A bulk donor with uniaxial chiral spin–orbit coupling

In effective atomic units, H = ½p² + (σ_xp_x + σ_yp_y) + ½σ_zp_z − 1/r, with Pauli matrices σ. Enclose E, the lowest level with J_z = L_z + σ_z/2 = 3/2, in the 3D continuum.

Bounds are rounded outwards (lower ones down, upper ones up), and each ε up to which W ≥ 0 is proved is rounded down. Gaps and percentages come from the printed numbers.

Without the attraction, H₀ has the lowest band ½p² − √(p_x² + p_y² + (½p_z)²). Its minimum is at |p| = 1, where the energy is E₀ = −1²/2 = −0.5.

Absorbing the coupling into a matrix gauge field costs at most (0.25 + 1 + 1)/2, so the diamagnetic inequality gives E ≥ −0.5 − 1.125 = −1.625. Giving 0.165p² to the attraction puts its lowest level in this sector, n = 2, at −0.125/0.33. Then the band of H₀ − 0.165p² starts at −1²/1.34 = −50/67. Together, E ≥ −1.1251. From above, the trial function r e^(−λr) with nℓ, m, spin = 2p, 1, ↑ has ⟨H⟩ = 0.5λ² − 0.5λ, and λ = 0.5 gives E ≤ −0.125.

To prove E ≥ ε, show that H − ε has no negative eigenvalue. For a share t of the kinetic energy, write H − ε = [t(p² + λ²)/2 − 1/r] + W. The bracket is diagonal in the Sturmians, which are Coulomb functions with the common exponent λ and ⟨1/r⟩ = 1, here times i^ℓ. Its entries are tλn − 1, with n = radial nodes + ℓ + 1, so only the first few are negative. If W ≥ 0, then W ≥ WP(PWP)⁻¹PW for any projector P (Aronszajn), and with P on a few Sturmians that leaves a finite matrix. For one function φ, with w = ⟨s, Wφ⟩ on each Sturmian s, the determinant changes sign, so that one negative eigenvalue is lifted, if ⟨φ, Wφ⟩ + Σw²/(tλn − 1) < 0. Sturmians left out of a table have w = 0.

Take t = 0.271, λ = 1.5 and ε = −1. Then the band of H₀ − 0.1355p² starts at −1²/1.458 = −500/729. That is at least ε + tλ²/2 = −0.695125, so W ≥ 0. For the single Sturmian φ with nℓ, m, spin = 2p, 1, ↑,
  Wφ = [2.187/r − 0.125 + (σ_xp_x + σ_yp_y) + ½σ_zp_z]φ.
The table has each operator's element between s and φ at λ = 1. By scaling, w is their sum with the weights −0.125/1.5 ≈ −0.083333, 1 and 0.5, plus 2.187 for s = φ.
s (nℓ, m, spin) | overlap | σ_xp_x + σ_yp_y | σ_zp_z | w | tλn − 1 | w²/(tλn − 1)
2p, 1, ↑ | 2 | 0 | 0 | 2.020 | −0.187 | −21.82
3p, 1, ↑ | −1 | 0 | 0 | 0.08333 | 0.2195 | 0.03164
3d, 2, ↓ | 0 | −2 | 0 | −2.000 | 0.2195 | 18.22
3d, 1, ↑ | 0 | 0 | 1 | 0.5000 | 0.2195 | 1.139
The last column and ⟨φ, Wφ⟩ = 2.020 add up to −0.41 < 0. That lifts the bracket's only negative entry, so E ≥ −1.

A mixture φ = Σ c·s does better, at t = 0.32, λ = 1.1 and ε = −0.938. Then the band of H₀ − 0.16p² starts at −1²/1.36 = −25/34. That covers ε + tλ²/2 = −0.7444. With ⟨X⟩ for ⟨s, Xφ⟩ at λ = 1.1,
  w = ⟨s, Wφ⟩ = 0.748·n·c + 0.333⟨1⟩ + ⟨σ_xp_x + σ_yp_y⟩ + 0.5⟨σ_zp_z⟩.
s (nℓ, m, spin) | c | ⟨1⟩ | ⟨σ_xp_x + σ_yp_y⟩ | ⟨σ_zp_z⟩ | w | tλn − 1 | w²/(tλn − 1)
2p, 1, ↑ | 20 | 34.545 | −24.000 | −3.0000 | 15.923 | −0.296 | −856.56
3p, 1, ↑ | 2 | −12.7273 | 0 | 0 | 0.24981 | 0.056 | 1.11
3d, 2, ↓ | 12 | 32.727 | −40.000 | 0 | −2.1739 | 0.056 | 84.390
3d, 1, ↑ | −3 | −8.1818 | 0 | 20.000 | 0.54346 | 0.056 | 5.2741
4p, 1, ↑ | 0 | −2.8748 | 7.5895 | 0.94868 | 7.1065 | 0.408 | 123.78
4d, 2, ↓ | 0 | −13.361 | −4.8990 | 0 | −9.3482 | 0.408 | 214.19
4d, 1, ↑ | 0 | 3.3402 | 0 | 2.4495 | 2.3370 | 0.408 | 13.386
4f, 1, ↑ | 0 | 0 | 9.2952 | −4.6476 | 6.9714 | 0.408 | 119.12
Here Σ cw = 291.2 and the last column sums to −295.3. Their total is negative, so E ≥ −0.938.

Now P takes all Sturmians with n ≤ N. The upper bound is Rayleigh–Ritz's in the same shells, with its own λ, and both are checked in interval arithmetic.
N | functions | λ | t | lower | upper | gap/binding | seconds, given λ
2 | 1 | 1.4 | 0.29 | −1.00 | −0.12 | 2.4 | 0.007
3 | 4 | 1.4 | 0.253 | −0.922 | −0.796 | 0.34 | 0.009
4 | 9 | 1.4 | 0.236 | −0.887 | −0.834 | 0.14 | 0.009
6 | 25 | 1.4 | 0.226 | −0.8685 | −0.8640 | 0.012 | 0.01
8 | 49 | 1.4 | 0.225 | −0.86682 | −0.86649 | 9.0e-4 | 0.02
11 | 100 | 1.4 | 0.225 | −0.8666924 | −0.8666872 | 1.4e-5 | 0.03
15 | 196 | 1.4 | 0.22 | −0.866690413 | −0.866690393 | 5.5e-8 | 0.04
The binding energy obeys 0.366690393 ≤ E₀ − E ≤ 0.366690413, and relative gaps use its lower end. The earlier lower bounds fall short of the best upper one by 207% (diamagnetic inequality), 70% (shared kinetic energy), 36% (one-function projection) and 19% (mixture).

Perturbation theory from −1/8 adds −2.125 (ℓ = 2) at second order. Its total, −2.25, is below the best lower bound by 377% of the binding energy.

Keeping only the lowest angular momenta, at N = 11 and the same λ, with t searched afresh:
max ℓ | its weight in ψ at N = 15 (uncertified) | lower | upper
1 | 0.4825 | −0.99 | −0.12
2 | 0.4400 | −0.907 | −0.832
3 | 0.0497 | −0.881 | −0.851
4 | 0.0230 | −0.8695 | −0.8642
5 | 0.0033 | −0.86739 | −0.86580

At N = 11 and λ = 1.4, a small t leaves more Sturmians with tλn < 1, and a large t makes W ≥ 0 fail sooner:
t | 1/(tλ) | W ≥ 0 is proved up to ε = | lower
0.02 | 35.7 | −0.5299 | none found
0.06 | 11.9 | −0.5908 | none found
0.1 | 7.14 | −0.6536 | −0.866718
0.225 | 3.17 | −0.8657 | −0.8666924
0.45 | 1.59 | −1.3501 | −1.351

The best Ritz function's moments (uncertified), with the first trial's in brackets, are ⟨1/r⟩ ≈ 0.513 (0.250), ⟨r⟩ ≈ 2.32 (5.00), ⟨σ_xp_x + σ_yp_y⟩ ≈ −1.19 (0), ⟨σ_zp_z⟩ ≈ −0.0595 (0) and ⟨σ_z⟩ ≈ 0.0882 (1.00).

Other levels, bounded the same way:
sector | level | lower | upper | level − E ≥ | ≤
J_z = 1/2 | 1 | −1.26115 | −1.26114 | −0.39446 | −0.39444
J_z = 5/2 | 1 | −0.74936 | −0.74935 | 0.11733 | 0.11735

Varying a factor on the coupling:
factor | E₀ | binding at least | at most
0.3 | −0.045 | 0.19190 | 0.19192
0.7 | −0.245 | 0.29708 | 0.29709
1 | −0.5 | 0.36669 | 0.36670
1.4 | −0.98 | 0.44905 | 0.44906